The third electron miniband of a nonpolar ZnO/MgZnO superlattice with eight layers in 12.1 nm

At zero in-plane momentum, an electron's envelope u(z) has H = −(d/dz) p (d/dz) + V, with p = (38.1/m) meV nm² for a relative mass m. These model layers repeat without end:

layer | material | d (nm) | V (meV) | m
1 | Mg0.3Zn0.7O | 0.8 | 420 | 0.3
2 | ZnO | 2.5 | 0 | 0.24
3 | Mg0.3Zn0.7O | 0.5 | 420 | 0.3
4 | ZnO | 2 | 0 | 0.24
5 | Mg0.3Zn0.7O | 0.5 | 420 | 0.3
6 | ZnO | 2 | 0 | 0.24
7 | Mg0.3Zn0.7O | 0.8 | 420 | 0.3
8 | ZnO | 3 | 0 | 0.24

Enclose miniband 3 for all Bloch vectors, in meV.

All bounds are rounded outwards (lower ones down, upper ones up). Widths, gaps and percentages come from the printed bounds.

A free (Neumann) cut lets u jump, so it can only lower the levels. A hard (Dirichlet) one forces u = 0, and can only raise them. Neither leaves any dependence on the Bloch vector. Cutting all eight interfaces leaves boxes with levels V + p(jπ/d)², from j = 0 if free and j = 1 if hard. Here p ≈ 127.0, 158.75, 127.0, 158.75, 127.0, 158.75, 127.0, 158.75 and pπ²/d² ≈ 1958, 250.7, 5014, 391.7, 5014, 391.7, 1958, 174.1. Rounded outwards, the free levels start 0, 0, 0, 0 and the hard ones 175, 251, 392, 392.

Cutting through the middles of layers 1, 3, 5 and 7 leaves four wells.

between layers | lowest free levels ≥ | lowest hard levels ≤
1 and 3 | 63.9, 305.0 | 151.6, 610.3
3 and 5 | 70.1, 401.0 | 235.2
5 and 7 | 80.8 | 212.8, 859.7
7 and 1 | 59.0, 249.5 | 105.7, 425.2

Sorted, these put miniband 3 in [70.1, 212.8] and miniband 4 above 80.8, which doesn't separate them.

Each level is certified by a count. A layer's solution with end values u and w gives ⟨H − E⟩ = a(u² + w²) − 2buw, where q = √(|E − V|/p), a = pq cot qd and b = pq/sin qd (hyperbolic if E < V). Adding these forms gives an exact Schur complement, a cyclic matrix in which neighbouring interfaces couple by −b (the last by +b if u is antiperiodic). So the levels below E number Σ ⌊qd/π⌋, over layers with E > V, plus that matrix's negative pivots (Wittrick–Williams).

By Floquet theory the bottom of miniband 3 is the third periodic level. At E = 111, with p and q unrounded in the later columns:

layer | E − V | q | qd | a | b
1 | −309 | 1.5598 | 1.248 | 233.69 | 123.98
2 | 111 | 0.8362 | 2.090 | −75.95 | 152.94
3 | −309 | 1.5598 | 0.780 | 303.53 | 229.97
4 | 111 | 0.8362 | 1.672 | −13.53 | 133.43
5 | −309 | 1.5598 | 0.780 | 303.53 | 229.97
6 | 111 | 0.8362 | 1.672 | −13.53 | 133.43
7 | −309 | 1.5598 | 1.248 | 233.69 | 123.98
8 | 111 | 0.8362 | 2.509 | −180.91 | 224.39

From the interface before layer 1, the diagonal is 52.78, 157.74, 227.58, 290.00, 290.00, 290.00, 220.16, 52.78 and the corner entry −224.39. These rounded entries have pivots 52.8, −133, 403, 159, 178, −7.4, 2621, 1.1, of the same signs as the exact ones, so the count is 0 + 2 = 2 and the bottom is above 111.

The top of miniband 3 is the third antiperiodic level. At E = 124.5:

layer | E − V | q | qd | a | b
1 | −295.5 | 1.5254 | 1.220 | 230.69 | 125.26
2 | 124.5 | 0.8856 | 2.214 | −105.36 | 175.69
3 | −295.5 | 1.5254 | 0.763 | 301.44 | 230.95
4 | 124.5 | 0.8856 | 1.771 | −28.55 | 143.46
5 | −295.5 | 1.5254 | 0.763 | 301.44 | 230.95
6 | 124.5 | 0.8856 | 1.771 | −28.55 | 143.46
7 | −295.5 | 1.5254 | 1.220 | 230.69 | 125.26
8 | 124.5 | 0.8856 | 2.657 | −266.87 | 301.64

From the interface before layer 1, the diagonal is −36.18, 125.33, 196.08, 272.89, 272.89, 272.89, 202.14, −36.18 and the corner entry 301.64. These rounded entries have pivots −36.2, 559, 141, −106, 467, 159, 72.5, −12.1, of the same signs as the exact ones, so the count is 0 + 3 = 3 and the top is below 124.5.

Bisecting on the same count gives the levels for each choice of cut:

cut at | bottom ≥ | top ≤ | excess over the last row's width | time
every interface | 0 | 392 | 2819% | –
every barrier | 70.1 | 212.8 | 963% | 0.7 s
middle of layer 1 only | 108.7 | 125.9 | 28% | 0.2 s on average
middle of layer 2 only | 106.6 | 165.9 | 342% | –
middle of layer 3 only | 90.2 | 132.6 | 216% | –
middle of layer 4 only | 92.8 | 133.9 | 206% | –
middle of layer 5 only | 103.4 | 171.3 | 406% | –
middle of layer 6 only | 108.5 | 148.8 | 200% | –
middle of layer 7 only | 104.9 | 125.8 | 56% | –
middle of layer 8 only | 90.9 | 174.0 | 519% | –
no cut | 111.01 | 124.44 | – | 0.2 s

The free cut in layer 3 loses about 21 at the bottom. Adding γu² just after it and subtracting γu² just before it changes nothing in the uncut crystal, but makes the bound 109.23 at γ = −330, 111.01 at γ = −660 and 110.53 at γ = −1300 meV nm. These γ are chosen from the uncut crystal's edge state, as about half, once and twice its p(du/dz)/u ≈ −656 there.

With no cut, the bottom is also at most 111.02 and the top at least 124.43, so the width lies in [13.41, 13.43]. Miniband 2 ends in [90.24, 90.25], so the gap below lies in [20.76, 20.78]. Miniband 4 starts in [174.51, 174.52], so the gap above lies in [50.07, 50.09].